7 particles with the Coulomb repulsion 1/r in a periodic 3D cell

7 identical classical particles lie in a periodic cell of volume 7, which is the primitive cell of a bcc lattice. They and their images interact by v(r) = 1/r, in a uniform neutralizing background. Enclose e₀, the least value of the energy per particle e.

Bounds, including those on the frustration, are rounded outwards (lower ones down, upper ones up). Gaps come from the printed bounds.

The edges are 2.087, 2.087, 2.087, and the wave exp(2πik·x) with indices (n₁ n₂ n₃) has k² = q/2.904, where q = n₁² + n₂² + n₃² + n₁n₂ + n₁n₃ + n₂n₃. Take Ewald's split v = s + w with s = erfc(√π r)/r, and let a hat denote the Fourier transform. Then e = b + ½ Σ s(r) + ½ Σ m ŵ(k). The first sum is over a particle's partners and images, averaged over particles, and the second over k ≠ 0, with m = |Σ exp(2πik·x)|²/49. The constant is b = [−ŝ(0) − w(0)]/2 = −1.5. Both sums are nonnegative, and a particle's own images give 3.23×10⁻⁷, so e₀ ≥ −1.5000.

A Bravais lattice fits if its reciprocal basis has integer indices with determinant ±7. The best found are:
basis | q | first three r (partners) | ½ Σ s | ½ Σ m ŵ | e, at most
(1 0 1) (2 −1 −1) (0 2 −1) | 3, 3, 3 | 1.018 (6), 1.288 (6), 1.578 (6) | 0.0346 | 0.0390 | −1.4264
(1 −1 −1) (1 0 1) (1 2 −2) | 2, 3, 5 | 0.77 (2), 1.089 (2), 1.241 (2) | 0.0791 | 0.0784 | −1.3425
(1 0 0) (1 −1 −2) (1 −3 1) | 1, 5, 6 | 0.75 (2), 0.843 (2), 0.895 (2) | 0.150 | 0.319 | −1.031
(1 0 0) (0 2 −1) (2 −1 −3) | 1, 3, 9 | 0.571 (2), 1.033 (2), 1.129 (2) | 0.2859 | 0.3422 | −0.871
The best of 304 numerical descents is lower by 0.0030. Its fractional coordinates are about (0 0 0), (0 0.5 0.85), (0 0.65 0.35), (0.35 0.35 0.69), (0.5 0 0.85), (0.5 0.5 0.35), (0.65 0 0.35). A particle's nearest partners average 3.43 at 0.98, 5.14 at 1.18–1.19, 1.71 at 1.21 and 3.43 at 1.31, and its verified energy gives e₀ ≤ −1.4294.

Following Delsarte and Yudin, move a function g(x) = Σ g_k cos(2πk·x)/7 from the first sum to the second. Both stay nonnegative if g lies below s summed over images and g_k ≥ −ŵ(k), and the bound rises by [g₀ − g(0)]/2. Linear programs find g, and Taylor bounds on boxes prove the inequality. Gaps are relative to the 0.0706 between b and the upper bound. Unused waves have g_k = 0, so their ½ Σ m ŵ is dropped, which is listed for the best trial on the same scale. The relaxed (dual) optimum can give an unused wave an impossible m ≤ −0.002, and the first with k² < 5.5 is named.
q up to | waves | lower bound | gap | dropped | violated | seconds
1 | 12 | −1.4749 | 64% | 52% | m(1 1 −1) = −0.14 | 0.1
2 | 18 | −1.4722 | 61% | 49% | m(3 0 −1) = −0.058 | 0.1
3 | 42 | −1.4517 | 32% | 12% | m(3 0 −1) = −0.058 | 0.08
7 | 134 | −1.4389 | 13% | under 0.1% | m(3 0 0) = −0.14 | 0.3
10 | 200 | −1.4388 | 13% | under 0.1% | – | 0.3
13 | 320 | −1.4388 | 13% | under 0.1% | – | 0.2
So −1.4388 ≤ e₀ ≤ −1.4294.

Some waves of the best certificate, with m averaged over those related by symmetry (uncertified; 0 means zero within the solvers' tolerance):
indices | number | q | k | ŵ | ŵ + g_k | m, relaxed | m, trial
(1 0 0) | 12 | 1 | 0.587 | 0.313 | 0.282 | 0 | 0.00041
(1 1 −1) | 6 | 2 | 0.830 | 0.0531 | 0.0280 | 0 | 0.010
(2 0 −1) | 24 | 3 | 1.016 | 0.0120 | 0 | 0.14 | 0.18
(2 0 0) | 12 | 4 | 1.174 | 0.00305 | 0 | 0.57 | 0.38
(2 1 −1) | 24 | 5 | 1.312 | 0.000828 | 0 | 0.14 | 0.16
(3 −1 −1) | 8 | 6 | 1.437 | 0.000234 | 0 | 0.14 | 0.20
(3 0 −1) | 48 | 7 | 1.552 | 6.80×10⁻⁵ | 0.00068 | 0 | 0.0028
(2 2 −2) | 6 | 8 | 1.660 | 2.02×10⁻⁵ | 0 | 0.43 | 0.053
(3 0 0) | 12 | 9 | 1.760 | 6.08×10⁻⁶ | 0.00040 | 0 | 0.18
Over all waves, and from unrounded values, the trial's ½ Σ (ŵ + g_k) m is 22% of the gap, with 9% from (1 1 −1), and its pairs' s − g is the rest.

The infinite bcc crystal has e = −1.4442. This cell provably frustrates it, by between 0.0054 and 0.015 per particle.